Lehmann's and Ritz's bounds from two functions for a linear rotor in an axial field

(a) A linear rotor has H = L² + V with V = (1/4) cos θ − (1/4) cos²θ, in units of its rotational constant. E₀ < E₁ < … are its levels with L_z = 2. Enclose E₀ and E₁ with 2 × 2 matrices.
(b) As in (a), with V = (1/4) cos θ − 4 cos²θ.
(c) As in (a), with V = (1/4) cos θ − 9 cos²θ.

Bounds, including those on roots, are rounded outwards (lower ones down, upper ones up). Percentage gaps come from the rounded numbers as printed.

(a) Writing ψ = f(θ) sin²θ e^(2iϕ) turns H into −∇² + V on f, where ∇²f = f″ + 5f′ cot θ, with weight sin⁵θ, and V gains the constant 6. With c = cos θ ∈ [−1, 1] and the constant 6 included, V = −c²/4 + c/4 + 6.

Without V, level n is n(n + 5). Since
  V − 11/2 = −c²/4 + c/4 + 1/2 = (c + 1)(1/2 − c/4) ≥ 0
min–max gives E₂ ≥ 14 + 11/2 = 39/2.

Put K = H − 39/2, and take χ₁ = 1 and χ₂ = c. Then Kχ₁ = −c²/4 + c/4 − 27/2 and Kχ₂ = −c³/4 + c²/4 − 15c/2. Averaging over the normalized measure, ⟨cⁿ⁺²⟩/⟨cⁿ⟩ = (n + 1)/(n + 7) and odd moments vanish, so ⟨c²⟩ = 1/7, ⟨c⁴⟩ = 1/21 and ⟨c⁶⟩ = 5/231. Then
  A₁₁ = (χ₁, Kχ₁) = ⟨−c²/4 + c/4 − 27/2⟩ = −1/28 − 27/2 = −379/28
  A₁₂ = (χ₁, Kχ₂) = ⟨−c³/4 + c²/4 − 15c/2⟩ = 1/28
  A₂₂ = (χ₂, Kχ₂) = ⟨−c⁴/4 + c³/4 − 15c²/2⟩ = −1/84 − 15/14 = −13/12
  B₁₁ = (Kχ₁, Kχ₁) = ⟨c⁴/16 − c³/8 + 109c²/16 − 27c/4 + 729/4⟩ = 1/336 + 109/112 + 729/4 = 15391/84
  B₁₂ = (Kχ₁, Kχ₂) = ⟨c⁵/16 − c⁴/8 + 85c³/16 − 21c²/4 + 405c/4⟩ = −1/168 − 3/4 = −127/168
  B₂₂ = (Kχ₂, Kχ₂) = ⟨c⁶/16 − c⁵/8 + 61c⁴/16 − 15c³/4 + 225c²/4⟩ = 5/3696 + 61/336 + 225/28 = 3797/462
and the overlaps are S = [[1, 0], [0, 1/7]]. A is negative definite, with determinant 17243/1176.

Write E = 39/2 − s. Ritz's det(A + sS) = 0 is 168s² − 3548s + 17243 = 0, with roots of at least 13.537213 and 7.581833. Lehmann's det(B + sA) = 0 is 4552152s² − 96146312s + 467339597 = 0, with roots of at most 13.537351 and 7.583718. The latter is Ritz's method for 1/K on the vectors Kχ, and gives lower bounds on E₀ and E₁, since K has no third negative level.

So 5.962649 ≤ E₀ ≤ 5.962787 and 11.916282 ≤ E₁ ≤ 11.918167, gaps of 0.0023% and 0.032% of the numerical spacing. The uncertified numerical values are 5.9626536 and 11.9165439.

(b) With c = cos θ ∈ [−1, 1] and the constant 6 included, V = −4c² + c/4 + 6.

Without V, level n is n(n + 5). Since
  V − 7/4 = −4c² + c/4 + 17/4 = (c + 1)(17/4 − 4c) ≥ 0
min–max gives E₂ ≥ 14 + 7/4 = 63/4.

Put K = H − 63/4, and take χ₁ = 1 and χ₂ = c. Then Kχ₁ = −4c² + c/4 − 39/4 and Kχ₂ = −4c³ + c²/4 − 15c/4. Averaging over the normalized measure, ⟨cⁿ⁺²⟩/⟨cⁿ⟩ = (n + 1)/(n + 7) and odd moments vanish, so ⟨c²⟩ = 1/7, ⟨c⁴⟩ = 1/21 and ⟨c⁶⟩ = 5/231. Then
  A₁₁ = (χ₁, Kχ₁) = ⟨−4c² + c/4 − 39/4⟩ = −4/7 − 39/4 = −289/28
  A₁₂ = (χ₁, Kχ₂) = ⟨−4c³ + c²/4 − 15c/4⟩ = 1/28
  A₂₂ = (χ₂, Kχ₂) = ⟨−4c⁴ + c³/4 − 15c²/4⟩ = −4/21 − 15/28 = −61/84
  B₁₁ = (Kχ₁, Kχ₁) = ⟨16c⁴ − 2c³ + 1249c²/16 − 39c/8 + 1521/16⟩ = 16/21 + 1249/112 + 1521/16 = 4493/42
  B₁₂ = (Kχ₁, Kχ₂) = ⟨16c⁵ − 2c⁴ + 865c³/16 − 27c²/8 + 585c/16⟩ = −2/21 − 27/56 = −97/168
  B₂₂ = (Kχ₂, Kχ₂) = ⟨16c⁶ − 2c⁵ + 481c⁴/16 − 15c³/8 + 225c²/16⟩ = 80/231 + 481/336 + 225/112 = 3499/924
and the overlaps are S = [[1, 0], [0, 1/7]]. A is negative definite, with determinant 1259/168.

Write E = 63/4 − s. Ritz's det(A + sS) = 0 is 168s² − 2588s + 8813 = 0, with roots of at least 10.323 and 5.081. Lehmann's det(B + sA) = 0 is 2326632s² − 36240152s + 125664557 = 0, with roots of at most 10.366 and 5.211.

So 5.384 ≤ E₀ ≤ 5.427 and 10.539 ≤ E₁ ≤ 10.669, gaps of 0.82% and 2.5% of the numerical spacing. The uncertified numerical values are 5.3931 and 10.6303.

(c) With c = cos θ ∈ [−1, 1] and the constant 6 included, V = −9c² + c/4 + 6.

Without V, level n is n(n + 5). Since
  V + 13/4 = −9c² + c/4 + 37/4 = (c + 1)(37/4 − 9c) ≥ 0
min–max gives E₂ ≥ 14 − 13/4 = 43/4.

Put K = H − 43/4, and take χ₁ = 1 and χ₂ = c. Then Kχ₁ = −9c² + c/4 − 19/4 and Kχ₂ = −9c³ + c²/4 + 5c/4. Averaging over the normalized measure, ⟨cⁿ⁺²⟩/⟨cⁿ⟩ = (n + 1)/(n + 7) and odd moments vanish, so ⟨c²⟩ = 1/7, ⟨c⁴⟩ = 1/21 and ⟨c⁶⟩ = 5/231. Then
  A₁₁ = (χ₁, Kχ₁) = ⟨−9c² + c/4 − 19/4⟩ = −9/7 − 19/4 = −169/28
  A₁₂ = (χ₁, Kχ₂) = ⟨−9c³ + c²/4 + 5c/4⟩ = 1/28
  A₂₂ = (χ₂, Kχ₂) = ⟨−9c⁴ + c³/4 + 5c²/4⟩ = −3/7 + 5/28 = −1/4
  B₁₁ = (Kχ₁, Kχ₁) = ⟨81c⁴ − 9c³/2 + 1369c²/16 − 19c/8 + 361/16⟩ = 27/7 + 1369/112 + 361/16 = 541/14
  B₁₂ = (Kχ₁, Kχ₂) = ⟨81c⁵ − 9c⁴/2 + 505c³/16 − 7c²/8 − 95c/16⟩ = −3/14 − 1/8 = −19/56
  B₂₂ = (Kχ₂, Kχ₂) = ⟨81c⁶ − 9c⁵/2 − 359c⁴/16 + 5c³/8 + 25c²/16⟩ = 135/77 − 359/336 + 25/112 = 839/924
and the overlaps are S = [[1, 0], [0, 1/7]]. A is negative definite, with determinant 591/392.

Write E = 43/4 − s. Ritz's det(A + sS) = 0 is 56s² − 436s + 591 = 0, with roots of at least 6.03 and 1.74. Lehmann's det(B + sA) = 0 is 156024s² − 1564424s + 3619279 = 0, with roots of at most 6.41 and 3.63.

So 4.34 ≤ E₀ ≤ 4.72 and 7.12 ≤ E₁ ≤ 9.01, gaps of 8.9% and 44% of the numerical spacing. The uncertified numerical values are 4.524 and 8.811.